A correlation in the lattice gas on the triangular lattice with two types of bond

The infinite triangular lattice has sites A, B and C in each cell (x,y). With a bare letter meaning cell 0, the bonds of type 1 are the translates of A–B(−1,0), A–B(0,−1), A–C, A–C(0,−1), B–C and B–C(1,0); those of type 2 are the translates of A–B, A–C(1,−1) and B–C(1,−1). Each site holds n = 0 or 1 particles. The Boltzmann weight has a factor (4/3)^(nᵢnⱼ) for each bond of type 1 and (3/5)^(nᵢnⱼ) for each bond of type 2. Bound ⟨nᵢnⱼ⟩ on sites A and C(1,−1), averaged over the lattice's symmetries, in any periodic Gibbs state.

Bounds are rounded outwards (lower ones down, upper ones up), and the gaps between them come from the printed numbers.

Averaging over lattice symmetries keeps a state Gibbs. In a Gibbs state any finite set of free sites has Boltzmann probabilities given its boundary (the Dobrushin–Lanford–Ruelle equations), but the boundary's distribution is unknown. So any quantity's average lies between its least and greatest conditional mean, and terms that average to zero by symmetry may be added to it first. The tables give these conditional means, with one boundary state for each distinct row of means, and in each ⟨X⟩ is the wanted average.

Let site 0 = A be free, with the boundary 1 = B(−1,0), 2 = B(0,−1), 3 = C, 4 = C(0,−1), 5 = B, 6 = C(1,−1). Take X = (n₀n₅ + n₀n₆)/2, Y = n₀, V = (n₁ + n₂ + n₃ + n₄ + n₅ + n₆)/6 and W = (n₁n₄ + n₅n₆)/2. By symmetry ⟨Y⟩ = ⟨V⟩ and ⟨X⟩ = ⟨W⟩.
boundary | odds 0:1 | X | Y | V | W | X + (13/16)(Y − V) − (8/37)(X − W) | X + (4/9)(Y − V) + (1/14)(X − W)
000000 | 1:1 | 0 | 1/2 | 0 | 0 | 0.406 | 0.222
000001 | 5:3 | 3/16 | 3/8 | 1/6 | 0 | 0.316 | 1775/6048
000011 | 25:9 | 9/34 | 9/34 | 1/3 | 1/2 | 0.260 | 0.217
000100 | 3:4 | 0 | 4/7 | 1/6 | 0 | 0.329 | 0.180
000101 | 5:4 | 2/9 | 4/9 | 1/3 | 0 | 0.264 | 0.287
000111 | 25:12 | 12/37 | 12/37 | 1/2 | 1/2 | 0.220 | 0.234
001100 | 9:16 | 0 | 16/25 | 1/3 | 0 | 0.249 | 0.136
001101 | 15:16 | 8/31 | 16/31 | 1/2 | 0 | 0.215 | 0.284
001111 | 25:16 | 16/41 | 16/41 | 2/3 | 1/2 | 0.189 | 0.260
011100 | 27:64 | 0 | 64/91 | 1/2 | 0 | 37/224 | 0.090
011101 | 45:64 | 32/109 | 64/109 | 2/3 | 0 | 0.1655 | 0.279
011111 | 75:64 | 64/139 | 64/139 | 5/6 | 1/2 | 0.166 | 0.292
100100 | 9:16 | 0 | 16/25 | 1/3 | 1/2 | 0.357 | 0.101
100101 | 15:16 | 8/31 | 16/31 | 1/2 | 1/2 | 0.323 | 0.248
100111 | 25:16 | 16/41 | 16/41 | 2/3 | 1 | 0.297 | 0.224
101100 | 27:64 | 0 | 64/91 | 1/2 | 1/2 | 0.273 | 0.055
101101 | 45:64 | 32/109 | 64/109 | 2/3 | 1/2 | 0.274 | 0.243
101111 | 75:64 | 64/139 | 64/139 | 5/6 | 1 | 0.274 | 0.256
111100 | 81:256 | 0 | 256/337 | 2/3 | 1/2 | 0.184 | 0.006
111101 | 135:256 | 128/391 | 256/391 | 5/6 | 1/2 | 0.220 | 0.236
111111 | 225:256 | 256/481 | 256/481 | 1 | 1 | 0.253 | 0.291
X + (13/16)(Y − V) − (8/37)(X − W) is least at 011100, so ⟨X⟩ ≥ 37/224. X + (4/9)(Y − V) + (1/14)(X − W) is greatest at 000001, so ⟨X⟩ ≤ 1775/6048.

Using every such identity gives a linear program for the boundary states' probabilities. Each row below adds one set of free sites, which replaces any that it contains. Gaps are relative to |⟨nᵢnⱼ⟩|, which is 0.239 at the last row's midpoint.
region added | unknowns | ⟨nᵢnⱼ⟩ ≥ | ⟨nᵢnⱼ⟩ ≤ | gap | time
each single site | 36 | 0.223 | 0.272 | 21% | 0.02 s
A, B | 144 | 0.2373 | 0.2419 | 1.9% | 0.04 s
B(−1,0), A | 400 | 0.2375 | 0.2415 | 1.7% | 0.3 s
C(1,−1), A, B | 360 | 0.2375 | 0.2415 | 1.7% | 0.2 s
C(0,−1), B(−1,0), A | 376 | 0.2377 | 0.2413 | 1.5% | 0.1 s
C(1,−1), A, B, A(1,0) | 528 | 0.2389 | 0.2401 | 0.50% | 0.2 s
B(0,−1), C(1,−1), A, B, A(1,0) | 1,056 | 0.23910 | 0.23982 | 0.30% | 2 s
B(0,−1), C(1,−1), A, B, C, A(1,0) | 720 | 0.23910 | 0.23982 | 0.30% | 0.4 s

In row 6, the range is [0.1402, 0.3609] from one region and its own symmetries alone, [0.2299, 0.2512] with identities between single sites and [0.2386, 0.2403] with those between pairs. With the weight (4/3)^(nᵢnⱼ) changed to w^(nᵢnⱼ), row 6 gives [0.1609, 0.1610] at w = 11/10, [0.1909, 0.1913] at w = 6/5, [0.3994, 0.4053] at w = 5/3 and [0.8133, 0.8168] at w = 5/2.